Ground state of a quantum tree with five Dirichlet ends

The wires are AB, BE, CD, FH, GJ, BO, GO, JO of length 1; AC, EF, EG, FI, JK, AO, CO of length 2. On each, the Hamiltonian is −d²/dx². At an end marked O, ψ = 0. At the vertices A to K, ψ is continuous and its outgoing slopes add up to zero. Bound the lowest level λ₁.

Bounds are rounded outwards (lower ones down, upper ones up), and the tabulated energies are rounded up. Gaps come from the printed bounds.

The total length is 22, and cutting CD, EF, FH, FI or JK would isolate a part from O, so rearrangement onto an interval with one free end gives λ₁ ≥ π²/1936 ≥ 0.00509.

The torsion function w solves −w″ = 1. Its vertex values, named after the vertices, obey Σ(own − neighbour's)/ℓ = Σℓ/2, summed over a vertex's wires, of lengths ℓ:

4A − 2B − C = 5
−2A + 6B − 2E = 3
−A + 4C − 2D = 5
−2C + 2D = 1
−2B + 4E − F − G = 5
−E + 4F − 2H − I = 5
−E + 5G − 2J = 4
−2F + 2H = 1
−F + I = 2
−2G + 5J − K = 4
−J + K = 2

So (A, B, C, D, E, F, G, H, I, J, K) = (1404, 1409, 1488, 1619, 2430, 4526, 1066, 4657, 5050, 926, 1450)/262.

wire | ℓ | w, with x from the first end | maximum | ∫w | ∫w²
AB | 1 | 702/131 + 68x/131 − x²/2 | 5.494 at x = 68/131 | 5.452 | 29.722
AC | 2 | 702/131 + 152x/131 − x²/2 | 6.032 at x = 152/131 | 11.705 | 68.563
BE | 1 | 1409/262 + 576x/131 − x²/2 | 9.275 at E | 7.410 | 56.170
CD | 1 | 744/131 + x − x²/2 | 6.179 at D | 6.013 | 36.175
EF | 2 | 1215/131 + 5x − x²/2 | 17.27 at F | 27.216 | 381.074
EG | 2 | 1215/131 − 210x/131 − x²/2 | 9.275 at E | 14.010 | 102.704
FH | 1 | 2263/131 + x − x²/2 | 17.77 at H | 17.608 | 310.069
FI | 2 | 2263/131 + 2x − x²/2 | 19.275 at I | 37.216 | 693.237
GJ | 1 | 533/131 − 9x/262 − x²/2 | 4.069 at G | 3.885 | 15.117
JK | 2 | 463/131 + 2x − x²/2 | 5.534 at K | 9.735 | 48.100
AO | 2 | 702/131 − 220x/131 − x²/2 | 5.359 at A | 6.025 | 22.984
BO | 1 | 1409/262 − 639x/131 − x²/2 | 5.378 at B | 2.772 | 10.097
CO | 2 | 744/131 − 241x/131 − x²/2 | 5.679 at C | 6.346 | 25.557
GO | 1 | 533/131 − 935x/262 − x²/2 | 4.069 at G | 2.118 | 5.866
JO | 1 | 463/131 − 795x/262 − x²/2 | 3.534 at J | 1.851 | 4.467

For a positive function, the least value of −w″/w is a lower bound (Barta), so λ₁ ≥ 1/max w ≥ 0.05188. As a trial state, w gives λ₁ ≤ ∫w/∫w² ≈ 159.362/1809.90, at most 0.08806.

A bound on λ₂ comes from the trace of the Green function. Between vertices it is the inverse R of the conductance matrix, and 131R has the lower triangle

A: 100
B: 44 77
C: 50 22 156
D: 50 22 156 287
E: 32 56 16 16 136
F: 32 56 16 16 136 398
G: 8 14 4 4 34 34 74
H: 32 56 16 16 136 398 34 529
I: 32 56 16 16 136 398 34 398 660
J: 4 7 2 2 17 17 37 17 17 84
K: 4 7 2 2 17 17 37 17 17 84 346

Setting ψ = 0 at all vertices lowers no level, and reduces Σ1/λₙ by T = Σℓ(Rᵤᵤ + Rᵤᵥ + Rᵥᵥ)/3 = (221 + 612 + 269 + 599 + 1340 + 488 + 1325 + 2912 + 195 + 1028 + 200 + 77 + 312 + 74 + 84)/393 = 9736/393. It leaves the lowest levels π²/4 and π²/4. So 1/λ₁ ≤ T + 4/π², or λ₁ ≥ 0.03971, and 1/λ₂ ≤ T + 8/π² − 1/0.08806, or λ₂ ≥ 0.0702. That fails to clear 0.08806.

Grounding one more vertex (ψ = 0 there) gives a lowest level of at most λ₂. The new torsion function peaks at 439/25 for A, 169/11 for B, 243/13 for C, 18.93 for D, 10 for E, 5.485 for F, 644/37 for G, 5.902 for H, 203/33 for I, 18.56 for J and 19.00 for K. With F grounded it has A = 790/199, B = 1173/398, C = 992/199, D = 2183/398, E = 671/199, G = 516/199, H = 1/2, I = 2, J = 1113/398, K = 1909/398 and peaks at D, so Barta gives λ₂ ≥ 0.182.

The energy of w is 159.362/1809.90 ≈ 0.08805, and its variance is 22/1809.90 − 0.08805² ≈ 0.004403. Temple's bound is 0.08805 − 0.004403/(0.182 − 0.08805), so λ₁ ≥ 0.04118, no better than Barta's 0.05188. Each further step solves −v″ = w and replaces w by v. The table gives its energy and variance, and Temple's bound both with λ₂ ≥ 0.182 and with λ₂ ≥ 0.257, which an exact count of levels proves.

step | upper | variance | lower, with 0.182 | with 0.257 | smaller gap/upper | time so far
1 | 0.08806 | 0.004403 | 0.04118 | 0.06199 | 30% | <1 ms
2 | 0.073516 | 0.000231 | 0.07138 | 0.07225 | 1.7% | 3 ms
3 | 0.072422 | 1.7×10⁻⁵ | 0.072266 | 0.072329 | 0.13% | 5 ms
4 | 0.0723398 | 1.28×10⁻⁶ | 0.0723281 | 0.0723328 | 0.0097% | 7 ms